Bounds on the magnetization curve of the spin-1 Heisenberg antiferromagnet on the bilayer honeycomb lattice, J = (1, 1)

Spins 1 sit on the infinite bilayer honeycomb lattice. Its 2D cell has four sites (A1 to A4), and A2(−1,0) is A2 shifted by (−1,0) cells. Each cell's eight bonds form two symmetry classes:
class 1, J₁ = 1: A1–A2, A1–A2(−1,0), A1–A2(0,−1), A3–A4, A3–A4(1,0), A3–A4(0,1) (in a layer, making separate nets)
class 2, J₂ = 1: A1–A4, A2–A3 (rungs, making dimers)
H = Σ J Sᵢ·Sⱼ − h Σ Sᶻᵢ counts each bond once, with ħ = 1. Bound the ground-state energy per site e at every h ≥ 0, and the field h* at which all spins become polarized.

Decimal bounds and ranges are rounded outwards (lower ends down, upper ends up). Gaps come from the rounded bounds.

Let c₁, c₂ be the mean of ⟨S·S⟩ over each class, and m that of ⟨Sᶻ⟩. Then e = (3/2)c₁ + (1/2)c₂ − hm. A piece with total spin T has Tᶻ ≤ T, so any rising line under its levels, plotted against T, is an operator inequality in Tᶻ. Averaged over the piece's symmetry copies, it holds for these means in any state. S₁, S₂, … are a piece's spins as listed, and a sum of spins shares its letter with its quantum number.

The bond A1–A2 has levels −2, −1, 1 at T = 0, 1, 2, so c₁ ≥ max[−2, 2m − 2, 4m − 3].
The bond A1–A4 likewise gives c₂ ≥ max[−2, 2m − 2, 4m − 3].
(a) On the four-arm star {A1, A2, A4, A2(−1,0), A2(0,−1)}, K = S₂+S₃+S₄+S₅ and T = S₁+K give S₁·K = (1/2)T(T+1) − (1/2)K(K+1) − 1. Its lowest level for each T is −2, −3, −4, −5, −1, 4 at T = 0, 1, 2, 3, 4, 5, and Tᶻ averages to 5m. So
  3c₁ + c₂ ≥ max[−5, 20m − 17, 25m − 21].
(b) On the square {A1, A3, A2, A4} (opposite corners first), K = S₁+S₂, L = S₃+S₄ and T = K+L give K·L = (1/2)T(T+1) − (1/2)L(L+1) − (1/2)K(K+1). Its lowest level for each T is −6, −5, −3, 0, 4 at T = 0, 1, 2, 3, 4, and Tᶻ averages to 4m. So
  2c₁ + 2c₂ ≥ max[−6, 4m − 6, 8m − 7, 12m − 9, 16m − 12].

Minimizing e under these, with c₁ ≤ 1, c₂ ≤ 1 and |m| ≤ 1, gives a broken line:
h | optimal c₁, c₂ | optimal m | e ≥
0 to 4 | −11/8, −7/8 | 5/16 | −5/2 − (5/16)h
4 to 7 | −1, −1/2 | 1/2 | −7/4 − (1/2)h
7 to 8 | 0, 0 | 3/4 | −(3/4)h
above 8 | 1, 1 | 1 | 2 − h
As e is concave in h, and its slope is at least −1, only the corners need proof, each by a positive combination of the inequalities:
  h = 0: e = (1/2)(3c₁ + c₂) ≥ −5/2
  h = 4: e = (c₁ − 2m) + (1/2)(c₁ + c₂ − 4m) ≥ −2 − 7/4 = −15/4
  h = 7: e = (c₁ − 4m) + (1/2)(c₁ + c₂ − 6m) ≥ −3 − 9/4 = −21/4
  h = 8: e = (3/2)(c₁ − 4m) + (1/2)(c₂ − 4m) ≥ −9/2 − 3/2 = −6

Trial states give upper bounds. In the cone state the spins have azimuth 0° at A1, 180° at A2, 0° at A3, 180° at A4 in every cell, and one polar angle θ. So e ≤ −2 sin²θ + 2 cos²θ − h cos θ, which is least at cos θ = (1/8)h, up to 1.
State 1 has A1 and A3 down and the rest up: c₁ = −1, c₂ = −1 and m = 0, so e ≤ −2.
State 2 has all spins up: c₁ = 1, c₂ = 1 and m = 1, so e ≤ 2 − h.

The pieces are added one at a time below. Gaps are relative to 2.000, the size of the trial energy at h = 0. The last column is what the inequalities allow once e is at most the trial energy, before that is rounded.
h | e ≥ from bonds | with (a) | with (b) | e ≤ | gap | m over its saturated value
0 | −4.000 | −2.500 | −2.500 | −2.000 (state 1) | 25% | ≤ 0.44
2 | −4.000 | −3.250 | −3.125 | −2.250 (cone) | 44% | ≤ 0.60
4 | −4.000 | −4.000 | −3.750 | −3.000 (cone) | 38% | 0.12 to 0.75
6 | −5.000 | −5.000 | −4.750 | −4.250 (cone) | 25% | 0.29 to 0.88

Above h = 8 the lower bound equals the polarized state's energy, so h* ≤ 8. The cone is lower than that state up to h = 8. So h* = 8 exactly.